Is there a gap in a qubit chain with the moves 010 ↔ 100 and 101 ↔ 110?

Each site of an infinite chain has the states |0⟩, |1⟩, and H = Σhᵢ, where hᵢ acts on 3 consecutive sites as P₁ + P₂ + P₃, with orthogonal projectors on
P₁: |010⟩ − 3|100⟩
P₂: |101⟩ + |110⟩
P₃: |001⟩
Bound Δ, the infimum of the positive spectrum over all finite defects and domain walls between zero-energy states.

Lower bounds on the levels εₘ are rounded down.

The moves conserve the count N(1). Up to period 3, the repeating patterns on which no term acts are 0 and 1.

On 4 sites, h₁+h₂ splits the strings on which it acts into connected classes:
0001 (and 1 more with this spectrum): 1
0010 0100 1000: [[11,−3,0], [−3,10,−3], [0,−3,9]]/10, characteristic polynomial (x − 1)(100x² − 200x + 81), eigenvalues (10 − √19)/10, 1, (10 + √19)/10
0101 0110 1001: [[6,5,−3], [5,5,0], [−3,0,19]]/10, characteristic polynomial (x − 1)(20x² − 40x + 1), eigenvalues (10 − √95)/10, 1, (10 + √95)/10
1010 1100: [[3,1], [1,7]]/5, characteristic polynomial 5x² − 10x + 4, eigenvalues (5 − √5)/5, (5 + √5)/5
1011 1101 1110: [[1,1,0], [1,2,1], [0,1,1]]/2, eigenvalues 0, 1/2, 3/2

On 5 sites, h₁+h₂+h₃ has these lowest classes:
00001 (and 2 more with this spectrum): 1
00010 00100 01000 10000: [[11,−3,0,0], [−3,20,−3,0], [0,−3,10,−3], [0,0,−3,9]]/10, characteristic polynomial (x − 1)(50x³ − 200x² + 236x − 81), eigenvalues 0.612, 1, 1.22, 2.17
01010 01100 10010 10100 11000: [[7,2,−3,0,0], [2,14,0,0,0], [−3,0,20,−3,0], [0,0,−3,15,2], [0,0,0,2,14]]/10, characteristic polynomial 2500x⁵ − 17500x⁴ + 47275x³ − 61325x² + 37851x − 8737, eigenvalues 0.583, 1.20, 1.44, 1.57, …
01011 01101 01110 10011: [[6,5,0,−3], [5,10,5,0], [0,5,5,0], [−3,0,0,19]]/10, characteristic polynomial 40x⁴ − 160x³ + 192x² − 64x + 1, eigenvalues 0.0164, 0.518, 1.48, 1.98
10101 10110 11001 11010 11100: [[11,5,2,0,0], [5,10,0,5,0], [2,0,24,0,0], [0,5,0,11,2], [0,0,0,2,14]]/10, characteristic polynomial 100x⁵ − 700x⁴ + 1835x³ − 2215x² + 1190x − 209, eigenvalues 0.328, 1.03, 1.43, 1.78, …
10111 11011 11101 11110: [[1,1,0,0], [1,2,1,0], [0,1,2,1], [0,0,1,1]]/2, characteristic polynomial x(x − 1)(2x² − 4x + 1), eigenvalues 0, (2 − √2)/2, 1, (2 + √2)/2

Lower bounds. Let εₘ be the least nonzero level of m consecutive terms with open ends. Terms more than 2 apart commute, so their products are ≥ 0, and ‖h‖ ≤ 1. Squaring the block and adding its translates, as Knabe did, then gives Δ ≥ (mεₘ − 2²)/(m − 2), which no length below makes positive. A semidefinite program also looks for a γ for which H² − γH splits into positive m-term pieces and positive distant products, so Δ ≥ γ.
m | largest matrix | εₘ ≥ | in the class of | unknowns in the program | γ | seconds
3 | 5 | 0.0164 | 01011 | 20 | none | 0.03
4 | 9 | 0.0119 | 010111 | 69 | none | 0.04
5 | 14 | 0.00926 | 0101111 | 224 | none | 0.06
6 | 28 | 0.00748 | 01011111 | – | not run | 0.03
7 | 48 | 0.00622 | 010111111 | – | not run | 0.05
8 | 90 | 0.00527 | 0101111111 | – | not run | 0.09
9 | 165 | 0.00455 | 01011111111 | – | not run | 0.2

Upper bounds. H maps a finite defect in such patterns only to other shapes and positions of it, and any positive level among these is at least Δ (z is the Bloch phase per step, tried at ±1). A search of hundreds of defects for low levels gave these examples:
- …000 1 000… only hops, in steps of 1. On it 10H = 20 − 3z − 3z⁻¹. At z = 1 this is 7/5.
- …000 111… cannot move. On it H = 1.
- …111 0 111… only hops, in steps of 1. On it 2H = 2 + z + z⁻¹. Its rank is 0 at z = −1 but 1 at z = 1. So a band rises continuously from zero, as about 0.50 times the squared change in wave number.

Hence Δ = 0, and no block of any length could give a positive bound.